Counting the bound states of the well e^(−r) + 2e^(−4r)

In the continuum in three dimensions, H = −∇² + V(r) (ħ = 1, mass ½), with V(r) = −120(e^(−r) + 2e^(−4r)). For E = 0, −10 and −40, limit the number N(ℓ) of levels below E with angular momentum ℓ, and the total Σ(2ℓ + 1)N(ℓ).

Limits and their constants are rounded outwards to the digits shown (lower ones down, upper ones up), before being turned into whole counts. The tables' limits and the percentages come from the printed numbers.

In t = ln r, N(ℓ) counts the levels of −d²/dt² − q below −λ², where λ = ℓ + ½ and q = r²(E − V). At E = 0, q = 120r²(1 + 2e^(−3r))e^(−r), which peaks at r ≈ 2.0. As q ≤ 65.3 ≤ 8.5², only ℓ ≤ 7 can count (Hardy). Each nodal interval needs its own share of ∫q₊^p dt, where q₊ = max(q, 0) (Bargmann for p = 1, otherwise Glaser–Martin–Grosse–Thirring):
∫q₊ dt = 135, times 1/2, gives N ≤ 67.50/λ
∫q₊² dt = 6037.335, times 3/16, gives N ≤ 1133/λ³
∫q₊⁴ dt ≈ 1.76929×10⁷, times 945/8192, gives N ≤ 2041000/λ⁷
∫√q₊ dt ≈ 24.506, times 2/π, gives N ≤ 15.61, as V is monotonic (Calogero–Cohn)
Solvable wells in t, with y ∝ r^b, give both limits. Morse's c + A(2y − y²) has ⌈(√A − √(λ² − c))/|b| − ½⌉ levels. Pöschl and Teller's c + Ay/(1 + y)² has ⌈(√(A + b²/4) − 2√(λ² − c))/b − ½⌉ levels. A negative count means none. Interval arithmetic proves:
(a) Aimed at ℓ = 5, y = (r/2)^(2/3) allows q ≥ −46.44 + 110(2y − y²), so N ≥ ⌈15.232 − 3√(λ² + 46.44)/2⌉.
(b) Aimed at ℓ = 0, y = (r/2.3)^(3/4) allows q ≥ −9.44 + 60(2y − y²), so N ≥ ⌈9.827 − 4√(λ² + 9.44)/3⌉.
(c) Aimed at ℓ = 5, y = (r/1.8)² allows q ≤ 11.5 + 224y/(1 + y)², so N ≤ ⌈7.000 − √(λ² − 11.5)⌉ for λ² > 11.5.
(d) Aimed at ℓ = 0, y = (r/1.9)^(3/2) allows q ≤ 264y/(1 + y)², so N ≤ ⌈10.344 − 4λ/3⌉.
The table has the three integral limits that depend on λ, which are to be rounded down, and the lettered ones, which are to be rounded up. Then come the range that all the limits prove, Calogero and Cohn's included, and the true N from a validated node count.
ℓ | p=1 | p=2 | p=4 | (a) | (b) | (c) | (d) | proved | N
0 | 135 | 9070 | 262000000 | 4.98 | 5.67 | none | 9.68 | 6–10 | 8
1 | 45.0 | 336 | 120000 | 4.76 | 5.26 | none | 8.35 | 6–9 | 7
2 | 27.0 | 72.6 | 3350 | 4.34 | 4.54 | none | 7.02 | 5–8 | 6
3 | 19.3 | 26.5 | 318 | 3.74 | 3.61 | 6.14 | 5.68 | 4–6 | 5
4 | 15.0 | 12.5 | 54.7 | 2.98 | 2.56 | 4.05 | 4.35 | 3–5 | 4
5 | 12.3 | 6.81 | 13.5 | 2.09 | 1.42 | 2.67 | 3.02 | 3 | 3
6 | 10.4 | 4.13 | 4.17 | 1.10 | 0.24 | 1.46 | 1.68 | 2 | 2
7 | 9.00 | 2.69 | 1.53 | 0.03 | −0.98 | 0.32 | 0.35 | 1 | 1
The total, 204, is bracketed by 6 + 18 + 25 + 28 + 27 + 33 + 26 + 15 = 178 and 10 + 27 + 40 + 42 + 45 + 33 + 26 + 15 = 238. For ℓ ≤ 7, Bargmann alone allows 1070, and all the integrals 481. Numerically, as λ rises from ½, N drops at λ ≈ 0.56, 1.79, 2.87, 3.88, 4.83, 5.76, 6.68 and 7.62. These have Σλ ≈ 33.99 and Σλ³ ≈ 1132, which are 50% and 99.9% of their Lieb–Thirring limits, 67.50 and 1133.

At E = −10, q = 10r²(−1 + 12e^(−r) + 24e^(−4r)), which peaks at r ≈ 1.3 and vanishes at 2.49. As q ≤ 40.64 ≤ 6.5², only ℓ ≤ 5 can count. The integrals are about 69.269, 1979.7, 2297600 and 15.625, so N ≤ 34.64/λ, 371.2/λ³, 265100/λ⁷ and 9.95.
(a) Aimed at ℓ = 4, y = r/1.2 allows q ≥ −6.57 + 46(2y − y²), so N ≥ ⌈6.282 − √(λ² + 6.57)⌉.
(b) Aimed at ℓ = 0, y = (r/1.3)^(5/4) allows q ≥ −0.72 + 41(2y − y²), so N ≥ ⌈4.622 − 4√(λ² + 0.72)/5⌉.
(c) Aimed at ℓ = 4, y = (r/1.1)³ allows q ≤ 13.86 + 128y/(1 + y)², so N ≤ ⌈3.305 − 2√(λ² − 13.86)/3⌉ for λ² > 13.86.
(d) Aimed at ℓ = 0, y = (r/0.89)² allows q ≤ 0.13 + 208y/(1 + y)², so N ≤ ⌈6.729 − √(λ² − 0.13)⌉.
ℓ | p=1 | p=2 | p=4 | (a) | (b) | (c) | (d) | proved | N
0 | 69.3 | 2970 | 34000000 | 3.67 | 3.83 | none | 6.39 | 4–7 | 5
1 | 23.1 | 110 | 15600 | 3.31 | 3.24 | none | 5.28 | 4–6 | 4
2 | 13.9 | 23.8 | 435 | 2.70 | 2.50 | none | 4.26 | 3–5 | 3
3 | 9.90 | 8.66 | 41.3 | 1.94 | 1.74 | none | 3.25 | 2–4 | 3
4 | 7.70 | 4.08 | 7.10 | 1.10 | 0.95 | 1.62 | 2.25 | 2 | 2
5 | 6.30 | 2.24 | 1.75 | 0.21 | 0.16 | 0.61 | 1.25 | 1 | 1
The total, 82, is bracketed by 4 + 12 + 15 + 14 + 18 + 11 = 74 and 7 + 18 + 25 + 28 + 18 + 11 = 107.

At E = −40, q = 40r²(−1 + 3e^(−r) + 6e^(−4r)), which peaks at r ≈ 0.62 and vanishes at 1.16. As q ≤ 17.17 ≤ 4.5², only ℓ ≤ 3 can count. The integrals are about 26.015, 314.12, 65594 and 9.1332, so N ≤ 13.01/λ, 58.90/λ³, 7567/λ⁷ and 5.82.
(a) Aimed at ℓ = 2, y = r/0.62 allows q ≥ −5.97 + 23(2y − y²), so N ≥ ⌈4.295 − √(λ² + 5.97)⌉.
(b) Aimed at ℓ = 0, y = (r/0.66)^(5/4) allows q ≥ −0.79 + 17(2y − y²), so N ≥ ⌈2.798 − 4√(λ² + 0.79)/5⌉.
(c) Aimed at ℓ = 2, y = (r/0.54)³ allows q ≤ 3.75 + 64y/(1 + y)², so N ≤ ⌈2.214 − 2√(λ² − 3.75)/3⌉ for λ² > 3.75.
(d) Aimed at ℓ = 0, y = r/0.72 allows q ≤ 0.01 + 18(2y − y²), so N ≤ ⌈3.743 − √(λ² − 0.01)⌉.
ℓ | p=1 | p=2 | p=4 | (a) | (b) | (c) | (d) | proved | N
0 | 26.1 | 472 | 969000 | 1.80 | 1.98 | none | 3.26 | 2–4 | 3
1 | 8.68 | 17.5 | 443 | 1.42 | 1.40 | none | 2.25 | 2–3 | 2
2 | 5.21 | 3.77 | 12.4 | 0.79 | 0.67 | 1.16 | 1.25 | 1–2 | 1
3 | 3.72 | 1.38 | 1.18 | 0.02 | −0.10 | 0.28 | 0.25 | 1 | 1
The total, 21, is bracketed by 2 + 6 + 5 + 7 = 20 and 4 + 9 + 10 + 7 = 30.